Counting the levels of He⁺ beside an antiproton under −0.125 at R = 8

An electron in ℝ³ has H = −½Δ − 2/r_A + 1/r_B in atomic units, with A and B fixed 8 apart. How many states, not counting spin, lie below E = −0.125?

Intervals for energies are rounded outwards (lower ends down, upper ends up). The percentage comes from the printed numbers.

The united atom, of charge 1, has n < 2 there, or 1 states. Separate atoms, each shifted by the other charge over R, have 1 + 4 = 5 on A under −1/4. The classical phase space holds 8.40. None of this is a proof.

With ξ = (r_A+r_B)/8, η = (r_B−r_A)/8 and axial angular momentum ±m, 2r_Ar_B(H + 0.125) splits into
X = −∂(ξ²−1)∂ + m²/(ξ²−1) + 4(ξ²−1) − 8ξ and Y = −∂(1−η²)∂ + m²/(1−η²) + 4(1−η²) − 24η.
Its positive prefactor keeps the number of negative directions, so each pair of eigenvalues with αᵢ + βⱼ < 0 is one level under −0.125, whose united-atom name has l = j+m and n = i+l+1. On Laguerre and Legendre series X and Y are diagonal plus squares. Dropping all squares gives αᵢ ≥ 4(2i+m+1) − m²/4 − 10 and βⱼ ≥ l(l+1) − 24. Keeping the squares among the first N and L coefficients raises these floors, and setting the other coefficients to zero gives ceilings. That brackets the number of levels at each m:
N | L | m=0 | m=1 | m≥2 | states | time
0 | 0 | 0–16 | 0–10 | 0–9 | 0–54 | 1 ms
2 | 3 | 2–10 | 1–5 | 0–1 | 4–22 | 5 ms
3 | 5 | 4–5 | 2 | 0 | 8–9 | 5 ms
4 | 7 | 4 | 2 | 0 | 8 | 7 ms

Here are the eigenvalues, each certified to a unit in its last place, and the last β with which each α has a negative sum. All of them grow with m, so the first empty m ends the list.
m = 0: α = −5.1, 3.1, 14.4, 27.9, …; β = −16.6, −2.5, 9.6, …. −5.1 pairs up to −2.5 (1sσ, 2pσ); 3.1 pairs up to −16.6 (2sσ); 14.4 pairs up to −16.6 (3sσ).
m = 1: α = −2.0, 8.0, 20.5, …; β = −8.9, 4.4, …. −2.0 pairs up to −8.9 (2pπ); 8.0 pairs up to −8.9 (3pπ).
m = 2: α = 1.3, …; β = −0.6, …. No sum is negative.
That makes exactly 4 + 2×(2) = 8 states.

Compared with the united atom, 2pσ, 2sσ, 2pπ, 3pπ and 3sσ have sunk below −0.125. The last level in is 3pπ, in [−0.1336, −0.1335], and the first out is 3pσ, in [−0.1180, −0.1179]. Phase space was 5.0% too high.

At R = 16, X's last terms become 16(ξ²−1) − 16ξ, and Y's 16(1−η²) − 48η.
m = 0: α = −9.1, 7.1, 26.6, 48.9, …; β = −36.1, −13.1, 7.4, 24.9, …. −9.1 pairs up to 7.4 (1sσ to 3dσ); 7.1 pairs up to −13.1 (2sσ, 3pσ); 26.6 pairs up to −36.1 (3sσ).
m = 1: α = −2.0, 16.0, 37.0, …; β = −23.8, −2.0, 17.1, …. −2.0 pairs up to −2.0 (2pπ, 3dπ); 16.0 pairs up to −23.8 (3pπ).
m = 2: α = 5.2, 24.8, …; β = −11.2, 9.4, …. 5.2 pairs up to −11.2 (3dδ).
m = 3: α = 12.4, …; β = 1.9, …. No sum is negative.
That makes exactly 6 + 2×(3 + 1) = 14 states. From R = 8, the list gains 3dδ, 3dπ, 3dσ and 3pσ.

At R = 32, X's last terms become 64(ξ²−1) − 32ξ, and Y's 64(1−η²) − 96η.
m = 0: α = −17.0, 15.0, 50.8, 89.7, …; β = −75.6, −36.1, 0.3, 33.2, …. −17.0 pairs up to 0.3 (1sσ to 3dσ); 15.0 pairs up to −36.1 (2sσ, 3pσ); 50.8 pairs up to −75.6 (3sσ).
m = 1: α = −2.0, 32.0, 69.4, …; β = −55.1, −17.0, 17.7, …. −2.0 pairs up to −17.0 (2pπ, 3dπ); 32.0 pairs up to −55.1 (3pπ).
m = 2: α = 13.1, 48.9, …; β = −34.2, 2.3, …. 13.1 pairs up to −34.2 (3dδ).
m = 3: α = 28.2, …; β = −13.2, …. No sum is negative.
That makes exactly 6 + 2×(3 + 1) = 14 states. From R = 8, the list gains 3dδ, 3dπ, 3dσ and 3pσ.